Do the charges −1, −1 and 1.1 bind at masses 1, 0.9 and 0.1?

In the 3D continuum (ħ = 1), three particles with masses 1, 0.9 and 0.1 and charges −1, −1 and 1.1 have
H = p₁²/2 + 5p₂²/9 + 5p₃² + 1/r₁₂ − 1.1/r₁₃ − 1.1/r₂₃.
E is the bottom of the spectrum at zero total momentum.

Final and intermediate bounds are rounded outwards (lower ones down, upper ones up), with their coefficients rounded in the safe direction. Percentages come from the printed numbers.

1. The threshold. The atom 13 has reduced mass 1/11 and energy −0.055 and the atom 23 has reduced mass 0.09 and energy −0.05445, so binding means E < −0.055. Far away, particle 2 feels −1/(10r), which guarantees some binding but not how much.

2. One exponential. Any state's mean energy bounds E from above. Put r₁₂ = x + y, r₁₃ = x + z, r₂₃ = y + z, with volume r₁₂r₁₃r₂₃ dx dy dz. For the weight exp(−αx − βy − γz), let Π = αβγ. In units of 1/Π³, the overlap (the integral of 1) is 2(α + β + γ)(αβ + αγ + βγ) − 4Π, and the integral of 1/r₁₂ is 2α²β² + (α + β + γ)Π. By parts, ψ = e^(−F) has ⟨p²⟩ = ⟨∇²F⟩/2. Between two exponentials with exponents a, b and a′, b′ at a particle, its p² gives (a + b)(a′ + b′) − (ab′ + a′b)(1 − cos θ), with θ the angle there, and the integral of 1 − cos θ₁ is 4α²(β + γ). Take ψ = exp(−r₁₂/2 − 7r₁₃/2 − 3r₂₃).
ψ² has (α, β, γ) = (8, 7, 13), Π = 728 and overlap 2·28·251 − 4·728 = 11144. 1/r₁₂ gives 2·56² + 20384 = 26656, 1/r₁₃ gives 2·104² + 20384 = 42016 and 1/r₂₃ gives 2·91² + 20384 = 36946.
Then p₁² gives (1/2)·26656 + (7/2)·42016 = 160384, p₂² gives (1/2)·26656 + 3·36946 = 124166 and p₃² gives (7/2)·42016 + 3·36946 = 257894. The kinetic energy is (1/2)·160384 + (5/9)·124166 + 5·257894 = 12947788/9 and the net attraction is −26656 + 1.1·42016 + 1.1·36946 = 60202.2.
Multiplying the exponents by λ gives ⟨H⟩ ≤ 129.096λ² − 5.40220λ. At λ ≈ 0.02092, E ≤ −5.40220²/(4·129.096) ≤ −0.056515. That is 2.8% below −0.055.

3. Two exponentials. Take ψ = φ + 0.9χ, with φ = exp(−r₁₂ − 8r₁₃ − 2r₂₃) and χ = exp(−r₁₂ − 2r₁₃ − 8r₂₃).
φ² has (α, β, γ) = (18, 6, 20), Π = 2160 and overlap 2·44·588 − 4·2160 = 43104. 1/r₁₂ gives 2·108² + 95040 = 118368, 1/r₁₃ gives 2·360² + 95040 = 354240 and 1/r₂₃ gives 2·120² + 95040 = 123840.
Then p₁² gives 118368 + 8·354240 = 2952288, p₂² gives 118368 + 2·123840 = 366048 and p₃² gives 8·354240 + 2·123840 = 3081600. The kinetic energy is (1/2)·2952288 + (5/9)·366048 + 5·3081600 = 17087504 and the net attraction is −118368 + 1.1·354240 + 1.1·123840 = 407520.
φχ has (α, β, γ) = (12, 12, 20), Π = 2880 and overlap 2·44·624 − 4·2880 = 43392. 1/r₁₂ gives 2·144² + 126720 = 168192, 1/r₁₃ gives 2·240² + 126720 = 241920 and 1/r₂₃ gives 2·240² + 126720 = 241920. The three 1 − cos θ give 18432, 18432 and 38400.
Then p₁² gives 27·43392 − 10·18432 = 987264, p₂² gives 27·43392 − 10·18432 = 987264 and p₃² gives 100·43392 − 68·38400 = 1728000. The kinetic energy is (1/2)·987264 + (5/9)·987264 + 5·1728000 = 9682112 and the net attraction is −168192 + 1.1·241920 + 1.1·241920 = 364032.
χ² has (α, β, γ) = (6, 18, 20), Π = 2160 and overlap 2·44·588 − 4·2160 = 43104. 1/r₁₂ gives 2·108² + 95040 = 118368, 1/r₁₃ gives 2·120² + 95040 = 123840 and 1/r₂₃ gives 2·360² + 95040 = 354240.
Then p₁² gives 118368 + 2·123840 = 366048, p₂² gives 118368 + 8·354240 = 2952288 and p₃² gives 2·123840 + 8·354240 = 3081600. The kinetic energy is (1/2)·366048 + (5/9)·2952288 + 5·3081600 = 17231184 and the net attraction is −118368 + 1.1·123840 + 1.1·354240 = 407520.
Relative to φ², the other two have the weights 1.8·(3/4)³ = 0.759375 and 0.81·1³ = 0.81. The sums are about 110969.0 for the norm, 38397120 for the kinetic energy and 1014048 for the attraction.
Multiplying the exponents by λ gives ⟨H⟩ ≤ 346.017λ² − 9.13811λ. At λ ≈ 0.01320, E ≤ −9.13811²/(4·346.017) ≤ −0.060333.

Result: E ≤ −0.060333. The system is bound by at least 0.060333 − 0.055 = 0.005333, or about 9.7% of the atom's binding energy. A large basis gives −0.064466 (uncertified), so the proof finds about 56% of the binding.
Step 3's state has ⟨1/r₁₂⟩ ≤ 0.0407, ⟨1/r₁₃⟩ ≈ 0.0759 and ⟨1/r₂₃⟩ ≈ 0.0707. So it stays below −0.055 while the coefficient of 1/r₁₂ is under 1 + 0.005333/0.0407 ≥ 1.13.

Second case. Three particles with masses 1, 0.9 and 0.1 and charges −1, −1.05 and 1.1 have
H = p₁²/2 + 5p₂²/9 + 5p₃² + 1.05/r₁₂ − 1.1/r₁₃ − 1.155/r₂₃.

1. The threshold. The atom 13 has reduced mass 1/11 and energy −0.055 and the atom 23 has reduced mass 0.09 and energy −0.060031125, so binding means E < −0.060031125. Far away, particle 1 feels −1/(20r), which guarantees some binding but not how much.

2. One exponential. Take ψ = exp(−r₁₂/2 − r₁₃/2 − 6r₂₃).
ψ² has (α, β, γ) = (2, 13, 13), Π = 338 and overlap 2·28·221 − 4·338 = 11024. 1/r₁₂ gives 2·26² + 9464 = 10816, 1/r₁₃ gives 2·26² + 9464 = 10816 and 1/r₂₃ gives 2·169² + 9464 = 66586.
Then p₁² gives (1/2)·10816 + (1/2)·10816 = 10816, p₂² gives (1/2)·10816 + 6·66586 = 404924 and p₃² gives (1/2)·10816 + 6·66586 = 404924. The kinetic energy is (1/2)·10816 + (5/9)·404924 + 5·404924 = 20294872/9 and the net attraction is −1.05·10816 + 1.1·10816 + 1.155·66586 = 77447.63.
Multiplying the exponents by λ gives ⟨H⟩ ≤ 204.56λ² − 7.0253λ. At λ ≈ 0.01717, E ≤ −7.0253²/(4·204.56) ≤ −0.06031. That is 0.46% below −0.060031125.

3. Two exponentials. Take ψ = φ + 0.9χ, with φ = exp(−7r₁₃ − 3r₂₃) and χ = exp(−r₁₂ − r₁₃ − 7r₂₃).
φ² has (α, β, γ) = (14, 6, 20), Π = 1680 and overlap 2·40·484 − 4·1680 = 32000. 1/r₁₂ gives 2·84² + 67200 = 81312, 1/r₁₃ gives 2·280² + 67200 = 224000 and 1/r₂₃ gives 2·120² + 67200 = 96000.
Then p₁² gives 7·224000 = 1568000, p₂² gives 3·96000 = 288000 and p₃² gives 7·224000 + 3·96000 = 1856000. The kinetic energy is (1/2)·1568000 + (5/9)·288000 + 5·1856000 = 10224000 and the net attraction is −1.05·81312 + 1.1·224000 + 1.155·96000 = 271902.4.
φχ has (α, β, γ) = (9, 11, 18), Π = 1782 and overlap 2·38·459 − 4·1782 = 27756. 1/r₁₂ gives 2·99² + 67716 = 87318, 1/r₁₃ gives 2·162² + 67716 = 120204 and 1/r₂₃ gives 2·198² + 67716 = 146124. The three 1 − cos θ give 9396, 13068 and 25920.
Then p₁² gives 14·27756 − 7·9396 = 322812, p₂² gives 24·27756 − 3·13068 = 626940 and p₃² gives 80·27756 − 52·25920 = 872640. The kinetic energy is (1/2)·322812 + (5/9)·626940 + 5·872640 = 4872906 and the net attraction is −1.05·87318 + 1.1·120204 + 1.155·146124 = 209313.72.
χ² has (α, β, γ) = (4, 16, 16), Π = 1024 and overlap 2·36·384 − 4·1024 = 23552. 1/r₁₂ gives 2·64² + 36864 = 45056, 1/r₁₃ gives 2·64² + 36864 = 45056 and 1/r₂₃ gives 2·256² + 36864 = 167936.
Then p₁² gives 45056 + 45056 = 90112, p₂² gives 45056 + 7·167936 = 1220608 and p₃² gives 45056 + 7·167936 = 1220608. The kinetic energy is (1/2)·90112 + (5/9)·1220608 + 5·1220608 = 61435904/9 and the net attraction is −1.05·45056 + 1.1·45056 + 1.155·167936 = 196218.88.
Relative to φ², the other two have the weights 1.8·(280/297)³ ≈ 1.508264 and 0.81·(105/64)³ ≈ 3.576951. The sums are about 158108 for the norm, 41990700 for the kinetic energy and 1289470 for the attraction.
Multiplying the exponents by λ gives ⟨H⟩ ≤ 265.59λ² − 8.1556λ. At λ ≈ 0.01535, E ≤ −8.1556²/(4·265.59) ≤ −0.06260.

Result: E ≤ −0.06260. The system is bound by at least 0.06260 − 0.060031125 ≥ 0.00256, or about 4.3% of the atom's binding energy. A large basis gives −0.06672 (uncertified), so the proof finds about 38% of the binding.
Step 3's state has ⟨1/r₁₂⟩ ≤ 0.0364, ⟨1/r₁₃⟩ ≈ 0.0550 and ⟨1/r₂₃⟩ ≈ 0.0890. So it stays below −0.060031125 while the coefficient of 1/r₁₂ is under 1.05 + 0.00256/0.0364 ≥ 1.120.